Raising a lower bound a few Pauli strings at a time: one B–C σ bond and one C=N bond of the cation C=[NH+]BC with its C1–N–B–C4 dihedral at 90°

The cation C₂H₇BN⁺ (SMILES C=[NH+]BC, with its heavy atoms numbered from the left), turned about its N–B bond so that the dihedral C1–N–B–C4 is 90° (from 69°). Bond lengths in Å: C1–N 1.27; B–C4 1.54. We keep 6 electrons in 6 localized RHF/6-31G orbitals, and freeze the other 24. Filled in the mean field: 1 = σ(C1–N), 2 = σ(B–C4), 3 = π(C1–N). Empty: 4 = π*(C1–N), 5 = σ*(B–C4), 6 = σ*(C1–N).

We keep only the states in which each of the orbital pairs (1, 6), (2, 5) and (3, 4) holds one up and one down electron. Each electron is then a qubit, which is 0 in the first orbital of its pair and 1 in the second. Qubits 1, 2 and 3 are the pairs' up electrons, and 4, 5 and 6 their down electrons. Leaving out states can only raise the energy, so a lower bound for these qubits is not one for the whole active space. In Pauli strings, with rounded coefficients in millihartree and without its constant or any very small terms, H is defined as the average of this sum and its image under the exchange of qubits 1 ↔ 4, 2 ↔ 5 and 3 ↔ 6:
164 X1 − 1407 Z1 − 11 X2 − 923 Z2 + 135 X3 − 409 Z3 − 13 X1X2 + 3 X1Z2 + 160 X1X3 − 63 X1Z3 − 21 Y1Y3 − 18 Z1X3 − 8 Z1Z3 + 162 X1X4 − 29 X1Z4 + 18 Z1Z4 − 13 X1X5 + 5 X1Z5 + 2 Z1X5 + 232 X1X6 − 81 X1Z6 − 23 Z1X6 + 20 Z1Z6 − 21 X2X3 + 5 X2Z3 + 2 Y2Y3 + 129 X2X5 − 4 X2Z5 + 13 Z2Z5 − 19 X2X6 + 7 X2Z6 + 5 Z2X6 − 2 Z2Z6 + 142 X3X6 − 101 X3Z6 + 24 Z3Z6

E₀ is the lowest eigenvalue of this H. Its energy is linear in the moments, the expectation values of Pauli strings. As H is real, we can take the state to be real, so that strings with an odd number of Y's have moment zero. We also average the state over the exchange, so that a string and its image have the same moment. Minimizing ⟨H⟩ over all values of the moments that meet a chosen set of necessary conditions is a semidefinite program, and gives a lower bound (the moment or sum-of-squares hierarchy, or bootstrap).

The conditions that we impose are:
- Box bounds: every moment is within ±1.
- The square O†O has ⟨O†O⟩ ≥ 0 for every real combination O of the operators in a chosen basis, so that their moment matrix ⟨A†B⟩ is positive semidefinite. The basis can hold 1 and any string on one or two qubits, times i if it has an odd number of Y's. Products follow from X² = Y² = Z² = 1, XY = iZ, YZ = iX and ZX = iY. A moment enters the program when it first appears in H or in a condition, so a larger basis can bring new unknowns. So we test a candidate on the known part of its matrix, leaving out the operators whose products with it are new moments.

This H is small enough to diagonalize, so we do that first. To make a trial state, we take the main kets of the exact lowest state, and optimize and round their amplitudes. This trial state, which we don't normalize, gives an upper bound. Its kets give the qubits in order, with Z = 1 on 0 and Z = −1 on 1.
ψ = 100|000000⟩ − 16|001001⟩ − 7|010010⟩ − 5|100100⟩ − 5|001100⟩ − 5|100001⟩ + 4|001000⟩ + 4|000001⟩ − 3|101000⟩ − 3|000101⟩ + |101101⟩ + |011011⟩
Its energy is U ≈ −2732.375, and its correlation energy, counted from its first ket, is 58. By the gap we mean U minus the lower bound, and by a gain or loss a rise or fall of the lower bound. We also use E₀ to judge our progress and decide when to stop.

We start with these operators in the basis:
Basis: 1
The bound is then −4394.

At each step we look for single operators or small groups that would rule out the current minimizer, and shortlist them, mainly by cheap estimates that use ψ. We try each candidate by solving again, and keep the one that raises the bound most per operator. Those that we show or work through are picked afterwards: the winner, and a sample that favours large gains and violations. Choices are made before rounding, and ties or very near ties are broken arbitrarily. Gains, losses and computed bounds follow from the rounded gaps, so a very small gain or loss shows as zero. Moments, matrix entries, weights and other diagnostics are each rounded from unrounded values, so they can disagree in the last digits, or show as zero when small. Numbers are computed in floating point unless they are called proved. Proved bounds are rounded outwards, and the windows between them come from the printed numbers, as do percentages. By the minimizer we mean the optimal moments, taken near their analytic centre if they aren't unique.

In tables, O combines the new operators, and perhaps some already in the basis, so that its square has a negative average at the minimizer.

Steps 1 to 3, showing only what we keep:
step | gap | add | O | ⟨O†O⟩ | in ψ | gain
1 | 1662 | X1, X3, X4 | X1 + X3 + X4 + 1 | −8.0 | 3.7 | 508
2 | 1154 | Z6 | X3 − Z6 + 1 | −2.9 | 1.1 | 278
3 | 876 | iY4 | X4 + 0.8 iY4 + 0.6 X3 | −0.50 | 0.32 | 146

The dual solution is a certificate: it writes ⟨H⟩ as the bound plus nonnegative terms, such as weighted squares. A term's slack is its value in ψ, so the slacks add up to the gap and show where the bound, or ψ, falls short. In a tight certificate, an operator's square can therefore have a large weight only if the operator nearly annihilates ψ. A certificate's split into squares isn't unique, so squares that we quote in different places can come from different splits.

Step 4. The gap is 730. We try 29 candidates, and show 7.
(a) The minimizer has ⟨Z1Z6⟩ = −1 (0.94 in ψ), ⟨Z1⟩ = 1.00 and ⟨Z3⟩ = 1.00. For O = X4 + iY4 − Z3X4,
⟨O†O⟩ = 3 − 2⟨Z1⟩ − 2⟨Z3⟩ + 2⟨Z1Z6⟩ = 3.00 − 2.00 − 2.00 − 2.00 = −3.00, against 1.0 in ψ.
Adding Z3X4 would bring in the new moments ⟨X1Z3X4⟩ and ⟨X1Z3Z6⟩, and constrain ⟨Z1Z6⟩, whose box-bound term has slack 39. It gains 40.
(b) The minimizer has ⟨X1X3⟩ = −0.97 (−0.04 in ψ; coefficient 160 in ⟨H⟩, counting every term with this moment), ⟨X3X6⟩ = −1 (−0.30 in ψ; coefficient 142 in ⟨H⟩), ⟨X1X4⟩ = 0.04 and ⟨X1X6⟩ = −0.05. For O = X3 + X6 + 0.6 X1 + 0.6 X4,
⟨O†O⟩ = 2.72 + 2⟨X3X6⟩ + 2.4⟨X1X3⟩ + 2.4⟨X1X6⟩ + 0.72⟨X1X4⟩ = 2.72 − 2.00 − 2.33 − 0.12 + 0.03 = −1.70, against 1.8 in ψ.
Adding X6 would constrain ⟨X3X6⟩, whose box-bound term has slack 99. It gains 145.
Gains from other candidates: X2 → 58; iY3 → 102; X5 → 55; X3X6 → 121; iX3Y6 → 116.
We keep X6. The new certificate has X6 in the square of X3 + 0.92 X6 + 0.85 X4 + 0.84 iY4 + …, with weight 77, and its cross terms with X6 supply 120 of the coefficient 160 of ⟨X1X3⟩ in ⟨H⟩.

Step 5. The gap is 585. We try 30 candidates, and show 8.
Terms with most slack, taking at most one from each block: 129(1 + ⟨X2X5⟩) has 111; the square of X3 + 0.93 X6 − 0.86 Z6 + 0.71 + … with weight 68 has 93; 24(1 + ⟨Z3Z6⟩) has 48.
The off-diagonal moments that lower the minimizer's energy most, relative to ψ, are ⟨X2X5⟩ = −1 (−0.14 in ψ; coefficient 129 in ⟨H⟩), ⟨X3X6⟩ = −0.99 (−0.30 in ψ; coefficient 142 in ⟨H⟩) and ⟨X1Z4⟩ = 1 (−0.01 in ψ; coefficient −29 in ⟨H⟩).
The minimizer has ⟨Z2X6⟩ = −1 (0.06 in ψ; coefficient 5 in ⟨H⟩), ⟨X1Z2⟩ = −1 (−0.01 in ψ; coefficient 3 in ⟨H⟩), ⟨X1Z5⟩ = −1 (−0.01 in ψ; coefficient 5 in ⟨H⟩), ⟨X1X3⟩ = 0.06, ⟨X1X4⟩ = −0.11 and ⟨X1X6⟩ = −0.07. For O = Z5 + 0.6 X1 + 0.6 X3 + 0.6 X4,
⟨O†O⟩ = 2.08 + 1.2⟨X1Z5⟩ + 1.2⟨Z2X6⟩ + 1.2⟨X1Z2⟩ + 0.72⟨X1X3⟩ + 0.72⟨X1X4⟩ + 0.72⟨X1X6⟩ = 2.08 (diagonal) − 3.69 (cross terms) = −1.61, against 2.0 in ψ.
Adding Z5 would bring in the new moments ⟨Z2X3⟩ and ⟨Z2Z3⟩, and constrain ⟨Z2⟩, ⟨Z2X6⟩, ⟨X1Z5⟩ and ⟨X1Z2⟩, whose box-bound terms have slack 9 + 5 + 5 + 3 = 22. It gains 13.
Other candidates:
add | O | ⟨O†O⟩ | in ψ | gain
Z1 | Z1 − X3 − X6 | −3.0 | 2.1 | 106
Z1, X5 | Z1 − X3 + X5 − X6 | −8.0 | 3.1 | 176
X2 | X2 − X3 − X6 | −3.0 | 2.4 | 72
Z3 | Z3 + Z6 − 1 | −2.9 | 1.2 | 54
X5 | X3 − X5 + X6 | −3.0 | 2.4 | 68
iY6 | iY4 + 0.7 X4 − 0.7 iY6 | −0.81 | 0.49 | 115
iX3Y6 | Z6 + 0.7 iX3Y6 − 0.7 | −0.78 | 0.24 | 98
We keep iY6. To see why iY6 and X6 go together, note that iY6|000000⟩ = −X6|000000⟩. So this ket of ψ is annihilated by iY6 + X6. Its square averages to 0.12 in ψ, against 1.0 for iY6 alone. The new certificate has iY6 in the square of X6 + 0.86 iY6 − 0.72 Z6 − 0.08 iY4 + …, with weight 148, and its cross terms with iY6 supply all of the coefficient −21 of ⟨Y1Y3⟩ in ⟨H⟩.

Step 6. The gap is 470. We try 29 candidates, and show 8.
(a) The minimizer has ⟨Z1Z6⟩ = −1 (0.94 in ψ), ⟨Z1⟩ = 0.99 and ⟨Z3⟩ = 0.89. For O = X6 + iY6 − iZ1Y6,
⟨O†O⟩ = 3 − 2⟨Z3⟩ + 2⟨Z1Z6⟩ − 2⟨Z1⟩ = 3.00 − 1.78 − 2.00 − 1.98 = −2.76, against 1.0 in ψ.
Adding iZ1Y6 would bring in the new moments ⟨Y1Y6⟩ and ⟨Y1Y3Z4⟩, and constrain ⟨Z1Z6⟩ and ⟨Z1X6⟩, whose box-bound terms have slack 39 + 22 = 61. It gains 59.
(b) For O = Z1 + Z6 − 1,
⟨O†O⟩ = 3 + 2⟨Z1Z6⟩ − 2⟨Z1⟩ − 2⟨Z3⟩ = 3.00 − 2.00 − 1.98 − 1.78 = −2.76, against 1.0 in ψ.
Adding Z1 would constrain ⟨Z1Z6⟩, ⟨X1Z4⟩, ⟨Z1X6⟩ and ⟨Z1X3⟩, whose box-bound terms have slack 39 + 29 + 22 + 17 = 107. It gains 108.
Gains from other candidates: Z1 and X5 → 178; X2 → 69; Z4 → 71; X5 → 68; iZ1Y4 → 35; Z1X6 and iZ1Y6 → 61.
We keep Z1. Note that Z1|000000⟩ = |000000⟩. So this ket of ψ is annihilated by Z1 − 1. Its square averages to 0.023 in ψ, against 1.0 for Z1 alone. The new certificate has Z1 in the square of Z1 − 0.61 X4 − 0.58 iY4 − 1.36 + …, with weight 24, and its cross terms with Z1 supply all of the coefficient −29 of ⟨X1Z4⟩ in ⟨H⟩.

Step 7. The gap is 362. We try 29 candidates, and show 10.
(a) The minimizer has ⟨X2⟩ = 1 (0.00 in ψ; coefficient −11 in ⟨H⟩), ⟨X2Z6⟩ = −1 (0.00 in ψ; coefficient 7 in ⟨H⟩) and ⟨Z3⟩ = 0.89. For O = X2 + Z6 − 1,
⟨O†O⟩ = 3 + 2⟨X2Z6⟩ − 2⟨X2⟩ − 2⟨Z3⟩ = 3.00 − 2.00 − 2.00 − 1.78 = −2.78, against 1.1 in ψ.
Adding X2 would bring in the new moment ⟨Z1X2⟩, and constrain ⟨X2X3⟩, ⟨X2X6⟩, ⟨X1X2⟩, ⟨X1X5⟩ and 2 more, whose box-bound terms have slack 21 + 19 + 13 + 13 + 18 = 84. It gains 68.
(b) The minimizer has ⟨Z1X5⟩ = −1 (0.00 in ψ; coefficient 2 in ⟨H⟩) and ⟨Z1⟩ = 0.99. For O = Z1 + X5 − 1,
⟨O†O⟩ = 3 + 2⟨Z1X5⟩ − 2⟨Z1⟩ − 2⟨X2⟩ = 3.00 − 2.00 − 1.98 − 2.00 = −2.98, against 1.0 in ψ.
Adding X5 would constrain ⟨X2X3⟩, ⟨X2X6⟩, ⟨X1X2⟩, ⟨X1X5⟩ and 3 more, whose box-bound terms have slack 21 + 19 + 13 + 13 + 18 = 84. It gains 70.
Gains from other candidates: Z3 → 62; Z5 → 13; X2X6 → 26; X2Z6 → 26; Z3Z6 → 44; X5X6 → 24; iX5Y6 → 27; X5Z6 → 24.
We keep X5. The new certificate has X5 in the square of X6 + 0.9 X3 + 0.87 iY6 − 0.67 X5 + …, with weight 16, and its cross terms with X5 supply all of the coefficient −21 of ⟨X2X3⟩ in ⟨H⟩.

Step 8. The gap is 291.9. We try 30 candidates, and show 6.
Off the diagonal, the energy is lowered most by ⟨X2X5⟩ = −1 (−0.14 in ψ; coefficient 129 in ⟨H⟩), ⟨X1Z6⟩ = 0.36 (0.00 in ψ; coefficient −81 in ⟨H⟩) and ⟨X2X6⟩ = 0.67 (0.00 in ψ; coefficient −19 in ⟨H⟩).
add | O | ⟨O†O⟩ | in ψ | gain
iY1, X1Z4 | X1 + iY1 − X1Z4 | −3.0 | 1.0 | 48.8
Z2 | Z2 + 0.9 X1 − 0.9 X5 | −1.9 | 2.6 | 15.4
Z3 | Z1 − Z3 − Z6 | −2.8 | 1.2 | 69.4
iZ1Y4 | X4 + iY4 − iZ1Y4 | −3.0 | 1.0 | 35.7
iZ2Y5 | X5 − 0.7 iZ2Y5 − 0.5 X1 − 0.5 X3 | −0.69 | 3.4 | 7.5
X2Z6 | X2Z6 − 0.9 Z6 + 1.2 | −1.8 | 1.2 | 6.9
We keep Z3. Note that Z3|000000⟩ = |000000⟩. So this ket of ψ is annihilated by Z3 − 1. Its square averages to 0.12 in ψ, against 1.0 for Z3 alone. The new certificate has Z3 in the square of X6 + 0.99 X4 + 0.91 iY4 − 0.43 Z3 + 0.56 + …, with weight 76, and its cross terms with Z3 supply −65 of the coefficient −81 of ⟨X1Z6⟩ in ⟨H⟩.

Step 9. The gap is 222.5. We try 29 candidates, and show 6.
Terms with most slack: 129(1 + ⟨X2X5⟩) has 111; 18(1 + ⟨Z1Z4⟩) has 36.
add | O | ⟨O†O⟩ | in ψ | gain
Z2 | Z2 + 0.9 X1 − 0.9 X5 | −2.0 | 2.6 | 16.9
Z4 | Z1 + Z4 − 1 | −2.9 | 1.0 | 35.3
Z5 | Z5 + 0.6 X1 + 0.6 X3 + 0.6 X4 | −1.7 | 2.0 | 13.3
Z1X4 | X4 + iY4 − Z1X4 | −2.9 | 1.0 | 35.6
Z1Z4 | Z1 − Z1Z4 − 1 | −2.9 | 1.0 | 36.1
Z3X6 | X6 + 0.5 iY6 − 0.5 Z3X6 + 0.3 X3 | −0.11 | 0.018 | 3.5
We keep Z1Z4. Note that Z1Z4|000000⟩ = Z1|000000⟩. So this ket of ψ is annihilated by Z1Z4 − Z1. Its square averages to 0.023 in ψ, against 1.0 for Z1Z4 alone. The new certificate has Z1Z4 in the square of iY4 + X4 − 0.98 Z1 + 0.49 Z1Z4 + …, with weight 38.

Step 10. The gap is 186.4. We try 30 candidates, and show 7.
Off the diagonal, the energy is lowered most by ⟨X2X5⟩ = −1 (−0.14 in ψ; coefficient 129 in ⟨H⟩), ⟨X2X6⟩ = 0.73 (0.00 in ψ; coefficient −19 in ⟨H⟩) and ⟨X1X5⟩ = 0.65 (0.00 in ψ; coefficient −13 in ⟨H⟩).
add | O | ⟨O†O⟩ | in ψ | gain
X2 | X2 − X4 − 0.8 iY4 + 0.7 X5 | −1.0 | 1.4 | 12.6
Z2 | Z2 + 0.9 X1 − 0.9 X5 | −2.0 | 2.6 | 16.8
iY5 | iY5 + iY6 + 0.7 X5 + 0.7 X6 | −2.0 | 0.28 | 15.4
iY5, Z2X5 | X5 + iY5 − Z2X5 | −3.0 | 1.0 | 45.3
Z5 | Z5 + 0.6 X1 + 0.6 X3 + 0.6 X4 | −1.7 | 2.0 | 13.3
X2X5, iY2X5 | X2X5 + 0.7 iY2X5 + 0.7 | −0.82 | 0.40 | 120.1
Z2X6 | Z2X6 − 0.7 X6 + 0.7 | −0.87 | 0.62 | 5.4
We keep X2X5 and iY2X5. Note that X2X5|000000⟩ = −iY2X5|000000⟩. So this ket of ψ is annihilated by X2X5 + iY2X5. Its square averages to 0.019 in ψ, against 1.0 for X2X5 alone. The new certificate has X2X5 in the square of X2X5 + 0.99 iY2X5 + 0.14, with weight 466, and its cross terms with X2X5 supply all of the coefficient 129 of ⟨X2X5⟩ in ⟨H⟩.

Step 11. The gap is 66.3. We try 30 candidates, and show 8.
(a) The minimizer has ⟨Z2Z5⟩ = −1 (1.00 in ψ) and ⟨Z2⟩ = 0.99. For O = X2X5 + iX2Y5 + iY2X5,
⟨O†O⟩ = 3 − 4⟨Z2⟩ + 2⟨Z2Z5⟩ = 3.00 − 3.96 − 2.00 = −2.96, against 1.0 in ψ.
Adding iX2Y5 would bring in the new moments ⟨Y1Y2X5⟩ and ⟨Y2Y3X5⟩, and constrain ⟨Z2Z5⟩ and ⟨X2Z5⟩, whose box-bound terms have slack 26 + 4 = 30. It gains 30.0.
(b) The minimizer has ⟨X2Z5⟩ = 1 (0.00 in ψ; coefficient −4 in ⟨H⟩), ⟨X1Z2⟩ = −1 (−0.01 in ψ; coefficient 3 in ⟨H⟩) and ⟨X1X5⟩ = 0.65 (0.00 in ψ; coefficient −13 in ⟨H⟩). For O = Z2 + 0.9 X1 − 0.9 X5,
⟨O†O⟩ = 2.62 + 1.8⟨X1Z2⟩ − 1.8⟨X2Z5⟩ − 1.62⟨X1X5⟩ = 2.62 − 1.80 − 1.80 − 1.05 = −2.03, against 2.6 in ψ.
Adding Z2 would bring in 4 new moments, and constrain ⟨Z2X6⟩, ⟨X1Z5⟩, ⟨X2Z5⟩, ⟨X1Z2⟩ and ⟨Z2Z6⟩, whose box-bound terms have slack 5 + 5 + 4 + 3 + 0 = 17. It gains 17.3.
Gains from other candidates: iY3 → 4.6; Z5 → 13.3; iY1Z5 → 4.4; Z2X4 → 4.9; Y2Y5 → 25.4; iZ2Y6 → 5.3.
We keep iX2Y5. The new certificate has iX2Y5 in the square of X2X5 + 0.73 iX2Y5 + 0.26 iY2X5 + 0.009 X5 + …, with weight 316, and its cross terms with iX2Y5 supply all of the coefficient −4 of ⟨X2Z5⟩ in ⟨H⟩.

Step 12. The gap is 36.3. We try 30 candidates, and show 10.
Terms with most slack: the square of X6 + 0.89 iY6 + 0.76 X4 + 0.74 X3 + … with weight 36 has 16; 5.0(1 + ⟨Z2X6⟩) has 5.
(a) The minimizer has ⟨X1X5⟩ = 0.65 (0.00 in ψ; coefficient −13 in ⟨H⟩) and ⟨Z1⟩ = 0.99. For O = X4 + 0.8 iY4 − 0.6 X2,
⟨O†O⟩ = 2 − 1.6⟨Z1⟩ − 1.2⟨X1X5⟩ = 2.00 − 1.58 − 0.78 = −0.36, against 0.42 in ψ.
Adding X2 would bring in the new moment ⟨Z1X2⟩. It gains 12.3.
(b) The minimizer has ⟨Z2X6⟩ = −1 (0.06 in ψ; coefficient 5 in ⟨H⟩), ⟨X1Z2⟩ = −1 (−0.01 in ψ; coefficient 3 in ⟨H⟩), ⟨X1Z5⟩ = −1 (−0.01 in ψ; coefficient 5 in ⟨H⟩), ⟨X1X3⟩ = −0.03, ⟨X1X4⟩ = −0.10 and ⟨X1X6⟩ = −0.09. For O = Z5 + 0.6 X1 + 0.6 X3 + 0.6 X4,
⟨O†O⟩ = 2.08 + 1.2⟨X1Z5⟩ + 1.2⟨Z2X6⟩ + 1.2⟨X1Z2⟩ + 0.72⟨X1X3⟩ + 0.72⟨X1X4⟩ + 0.72⟨X1X6⟩ = 2.08 (diagonal) − 3.76 (cross terms) = −1.68, against 2.0 in ψ.
Adding Z5 would bring in 5 new moments, and constrain ⟨Z2X6⟩, ⟨X1Z5⟩, ⟨X1Z2⟩ and ⟨Z2Z6⟩, whose box-bound terms have slack 5.3 + 5.0 + 3.0 + 0.1 = 13.4. It gains 13.3.
Gains from other candidates: Z2 → 13.3; iY5 → 13.1; X1Z5 → 7.0; iY1Z5 → 4.4; iZ2Y5 → 12.8; iX3Y5 → 7.1; iY3Z5 → 5.4; Z4Z5 → 2.9.
We keep Z5.

Step 13. The gap is 23.02. We try 29 candidates, and show 8.
Off the diagonal, the energy is lowered most by ⟨X2X6⟩ = 0.73 (0.00 in ψ; coefficient −19 in ⟨H⟩), ⟨X1X5⟩ = 0.65 (0.00 in ψ; coefficient −13 in ⟨H⟩) and ⟨X3X6⟩ = −0.35 (−0.30 in ψ; coefficient 142 in ⟨H⟩).
add | O | ⟨O†O⟩ | in ψ | gain
X2 | X4 − 0.8 X2 + 0.8 iY4 + 0.5 X6 | −0.71 | 0.91 | 12.29
iY3 | X3 + 0.8 iY3 − 0.6 X5 | −0.36 | 0.49 | 4.62
iY5 | iY5 + iY6 + 0.7 X5 + 0.7 X6 | −2.0 | 0.28 | 13.15
iY1Z3 | X1 + 0.8 iY1Z3 − 0.6 X5 | −0.33 | 0.51 | 2.64
iZ1Y5, iZ1Y6 | iZ1Y5 + 0.7 X5 + 0.7 iZ1Y6 | −0.79 | 0.61 | 5.86
iY3Z4 | X3 − 0.8 X5 + 0.7 iY3Z4 + 0.5 X1 | −0.55 | 1.0 | 3.53
iY5X6 | Z6 − 0.8 Z5 − 0.8 iY5X6 | −1.2 | 0.79 | 7.92
iY5Z6 | iY5Z6 + 0.8 X5 + 0.8 X6 | −1.2 | 0.79 | 9.24
We keep iY5.

If a square averages to −v at the minimizer, forcing it up to zero should raise the bound by about kv²/2, where k is its stiffness. A new operator often gains more than that, since it allows other squares too. One extra solve gives the stiffness of every square: 1/k = gᵀ(∇²Φ)⁻¹g, where g is the gradient of that average with respect to the independent moments, and Φ = −μ Σ log det is the interior-point solver's barrier, summed over the blocks and scalar inequalities, at the central path's point with μ = gap/200. These estimates can be a poor guide, so we leave them out at steps where box bounds account for much of the gap, and out of a step's table, or its set of worked examples, if that has an estimate far above the gap.

Step 14. The gap is 9.87. We try 30 candidates, and show 9.
Terms with most slack: the square of X6 + 0.85 iY6 + 0.85 X4 + 0.77 iY4 + … with weight 112 has 6.1.
(a) The minimizer has ⟨Z1Z6⟩ = 0.84 (0.94 in ψ), ⟨Z1Z3⟩ = 0.965 (0.933 in ψ) and ⟨Z1Z4⟩ = 0.996. For O = Z1Z4 + 0.7 Z1Z3 − 1.7,
⟨O†O⟩ = 4.38 + 1.4⟨Z1Z6⟩ − 3.4⟨Z1Z4⟩ − 2.38⟨Z1Z3⟩ = 4.380 + 1.176 − 3.386 − 2.297 = −0.127, against 0.12 in ψ.
Adding Z1Z3 would bring in 6 new moments, and give the enlarged matrix the lowest eigenvalue −0.058, whose eigenvector's square has stiffness 170, which suggests a gain of 0.29. It gains 0.33.
(b) The minimizer has ⟨Z3Z6⟩ = 0.68 (0.98 in ψ), ⟨X3X6⟩ = −0.37 (−0.30 in ψ; coefficient 142 in ⟨H⟩) and ⟨Z3⟩ = 0.915. For O = Z3 + Z6 − 0.7 X3X6 − 1.9,
⟨O†O⟩ = 6.1 + 2⟨Z3Z6⟩ − 7.6⟨Z3⟩ + 2.66⟨X3X6⟩ = 6.10 + 1.36 − 6.95 − 0.98 = −0.47, against 0.11 in ψ.
Adding X3X6 would bring in 6 new moments, and give eigenvalue −0.083 and stiffness 2200, so we expect 7.6. It gains 3.98.
Gains from other candidates: X2 → 2.25; iZ1Y3 → 0.49; Z1X6 and iZ1Y6 → 0.91; Z3X4 and iZ3Y4 → 0.76; Z3X6 → 3.78; Z3Z6 → 2.17; iY4Z6 → 0.67.
We keep X3X6.

With 17 operators added, the bound is −2738.27 and the gap is 5.89. We stop here to keep the program small.

Putting every allowed operator into the basis would leave a gap of 1.031.

For a proof in whole numbers, we take the conditions that we chose, and leave out operators or split blocks wherever that loses little. We then search for whole numbers near their sum-of-squares certificate for 10⟨H⟩, by lattice reduction and simulated annealing, having found nothing good enough for 2⟨H⟩ or 4⟨H⟩. Each Gram matrix W below is given by its lower triangle. It is positive semidefinite, since in Gaussian elimination every pivot is positive, and so Σ W_AB ⟨A†B⟩ ≥ 0.

X4: 6644
iY4: 6532 6434
X2X5: −11 −7 2921
1: 687 632 508 2075
X6: 624 479 0 615 1596
iY6: 25 −105 −4 557 1482 1427
Z5: 15 13 −57 −1284 0 −9 1301
iY2X5: 0 0 1500 242 10 0 0 1134
iX2Y5: −3 0 1375 70 −4 0 137 347 1031
X5: −65 −59 −54 93 −105 −67 −160 −139 62 457
Z1: −338 −330 0 −293 −115 −88 0 12 −9 10 451
iY5: 2 0 −42 133 −19 10 −161 −132 67 451 0 450
X3: 894 836 0 245 582 479 25 13 −7 −95 −90 −60 290
Z6: −244 −213 0 −352 −341 −316 0 8 −9 25 100 6 −132 186
X1: 810 780 11 133 266 183 25 21 −5 −65 −54 −47 176 −70 127
Z3: −335 −308 0 −211 −267 −232 −10 −22 18 35 −40 20 −114 120 −71 125
Z1Z4: 190 193 0 90 −21 −34 0 −8 7 0 −210 0 21 −32 20 32 123
X3X6: −11 −20 0 128 104 106 0 3 −2 0 0 5 27 −75 11 −58 0 41
Pivots: 6644, 12, 2920, 1755, 41, 2.3, 289, 326, 0.55, 55, 237, 0.11, 0.42, 6.7, 0.08, 0.52, 0.11, 0.05

Subtract the averages of all these from 10⟨H⟩. For example, these coefficients of 10⟨H⟩ split as follows:
⟨X3⟩: 1350 = 1350 (Gram matrices)
⟨X1X3⟩: 1600 = 1600 (Gram matrices)
⟨Y1Y3⟩: −210 = −210 (Gram matrices)
⟨Z1X3⟩: −180 = −180 (Gram matrices)
⟨X1X4⟩: 1620 = 1620 (Gram matrices)
⟨X1X6⟩: 2320 = 2320 (Gram matrices)
⟨Z1X6⟩: −230 = −230 (Gram matrices)
⟨X2X5⟩: 1290 = 1290 (Gram matrices)
⟨X3X6⟩: 1420 = 1420 (Gram matrices)
⟨X3Z6⟩: −1010 = −1010 (Gram matrices)
The remainder is −26813 − 10⟨Z2⟩ − 564⟨Z2Z5⟩, which by the box bounds is at least −27387.
So E₀ ≥ −27387/10. The computed bound was −2738.27, so this shorter proof gives up 0.43.

With the trial state, we have proved −2738.70 ≤ E₀ ≤ −2732.37, a window of 6.33, or 11% of ψ's correlation energy. Our earlier diagonalization gave E₀ ≈ −2733.41, so the lower bound is off by 5.29 and the upper by 1.04.